The hyperfine ground state of an organic radical with 17 nuclei

A spin 1/2, S₁, has H = Σ A S₁·I (model values, MHz) with 1 × ¹³C (I = 1/2, A = 40), 6 × ¹⁹F (I = 1/2, A = 24), 2 × ¹⁹F (I = 1/2, A = 8), 1 × ²H (I = 1, A = 2), 1 × ¹⁹F (I = 1/2, A = 1) and 6 × ¹H (I = 1/2, A = −10). Bound the lowest energy E₀.

Bounds are rounded outwards (lower ones down, upper ones up), term by term in the sums for δ. Errors come from the printed bounds.

E₀ is at least the sum of the minima of H's parts, and for spins a ≤ b a dot product lies between −a(b+1) and ab. Nucleus by nucleus, E₀ ≥ −40×(1/2)×(1/2 + 1) − 6×24×(1/2)×(1/2 + 1) − 2×8×(1/2)×(1/2 + 1) − 2×(1/2)×(1 + 1) − 1×(1/2)×(1/2 + 1) − 6×10×(1/2)×(1/2) = −167.75.

Call the groups' total spins S₂ to S₇. A star of bonds has no sign problem, so by Perron–Frobenius the ground state has each at its largest size, K = 1/2 for S₂, 6×1/2 = 3 for S₃, 2×1/2 = 1 for S₄, 1 for S₅, 1/2 for S₆ and 6×1/2 = 3 for S₇. Lieb–Mattis gives its total spin, S = |1/2 + 3 + 1 + 1 + 1/2 − 3 − 1/2| = 5/2. The collinear state gives E₀ ≤ −(1/2)×(40×1/2 + 24×3 + 8×1 + 2×1 + 1×1/2 + 10×3) = −66.25, and group by group E₀ ≥ −40×(1/2)×(1/2 + 1) − 24×(1/2)×(3 + 1) − 8×(1/2)×(1 + 1) − 2×(1/2)×(1 + 1) − 1×(1/2)×(1/2 + 1) − 10×(1/2)×3 = −103.75.

Slice the couplings into nested layers, each with one coupling to a sum of spins S(…):
  16 S₁·S₂ ≥ −16×(1/2)×(1/2 + 1) = −12
  16 S₁·S(2,3) ≥ −16×(1/2)×(7/2 + 1) = −36
  6 S₁·S(2,3,4) ≥ −6×(1/2)×(9/2 + 1) = −16.5
  S₁·S(2,3,4,5) ≥ −1×(1/2)×(11/2 + 1) = −3.25
  S₁·S(2…6) ≥ −1×(1/2)×(6 + 1) = −3.5
  −10 S₁·S₇ ≥ −10×(1/2)×3 = −15
So E₀ ≥ −86.25.

The negative couplings give at least −15, and the positive ones can be treated better. For spin 1/2 and A > 0 the ground state has every group up and the central spin down, mixed with single flip-flops. Its energy is −ΣAK/2 − δ, where the secular equation reads δ = Σ A²K/(2ΣAK + 2δ − A). Here 2ΣAK = 205 and A²K = 40²×1/2 = 800, 24²×3 = 1728, 8²×1 = 64, 2²×1 = 4, 1²×1/2 = 0.5. The right side falls with δ, so upper and lower bounds alternate, starting from half the largest A:
  δ ≤ 20 gives δ ≥ 800/205 + 1728/221 + 64/237 + 4/243 + 0.5/244 ≥ 3.9 + 7.81 + 0.27 + 0.01 + 0.002 = 11.992
  δ ≥ 11.992 gives δ ≤ 800/188.984 + 1728/204.984 + 64/220.984 + 4/226.984 + 0.5/227.984 ≤ 4.24 + 8.43 + 0.29 + 0.02 + 0.003 = 12.983
  δ ≤ 12.983 gives δ ≥ 800/190.966 + 1728/206.966 + 64/222.966 + 4/228.966 + 0.5/229.966 ≥ 4.189 + 8.349 + 0.287 + 0.017 + 0.002 = 12.844
  δ ≥ 12.844 gives δ ≤ 800/190.688 + 1728/206.688 + 64/222.688 + 4/228.688 + 0.5/229.688 ≤ 4.196 + 8.361 + 0.288 + 0.018 + 0.003 = 12.866
So E₀ ≥ −15 − (205/4 + 12.866) = −79.116.

From above, couple spins of sizes a and b to c (a ⊗ b → c), step by step. In a coupled state Sᵢ acts as gᵢS(X) (projection theorem), with g = 1 at first. Joining X to Y adds the energy G times the product S(X)·S(Y), where G = Σ A gᵢgⱼ over the bonds between them:
  Align S(2,3) to 7/2: g = 1/7 for spin 1/2 and 6/7 for spin 3.
  Align S(5,6) to 3/2: g = 1/3 for spin 1/2 and 2/3 for spin 1.
  S₁ with S(2,3), 1/2 ⊗ 7/2 → 3: product (12 − 0.75 − 15.75)/2 = −2.25, G = 40×(1/7) + 24×(6/7) = 184/7, energy −414/7; g scales by (0.75 − 2.25)/12 = −1/8 and 9/8.
  S(1,2,3) with S₄, 3 ⊗ 1 → 4: product (20 − 12 − 2)/2 = 3, G = 8×(−1/8) = −1, energy −3; g scales by (12 + 3)/20 = 3/4 and 1/4.
  S(1,2,3,4) with S₇, 4 ⊗ 3 → 1: product (2 − 20 − 12)/2 = −15, G = −10×(−3/32) = 0.9375, energy −14.0625; g scales by (20 − 15)/2 = 5/2 and −3/2.
  S(1,2,3,4,7) with S(5,6), 1 ⊗ 3/2 → 5/2: product (8.75 − 2 − 3.75)/2 = 1.5, G = 2×(−15/64)×(2/3) + 1×(−15/64)×(1/3) = −25/64, energy −75/128.
So E₀ ≤ −414/7 − 3 − 14.0625 − 75/128 < −76.791, with S = 5/2.

Diagonalizing 322 states certifies −78.501 ≤ E₀ ≤ −78.500 MHz. Measured from the upper end, and relative to the 12.25 that it gains below the collinear state, the errors are 729% for nuclei, 206% for groups, 63% for layers, 5.0% for δ and 14% for the coupled state. At total Sᶻ = 5/2, ⟨Sᶻ⟩ ≈ −0.295 for S₁, 0.333 for S₂, 2.130 for S₃, 0.812 for S₄, 0.956 for S₅, 0.493 for S₆ and −1.930 for S₇, which add up to it apart from rounding.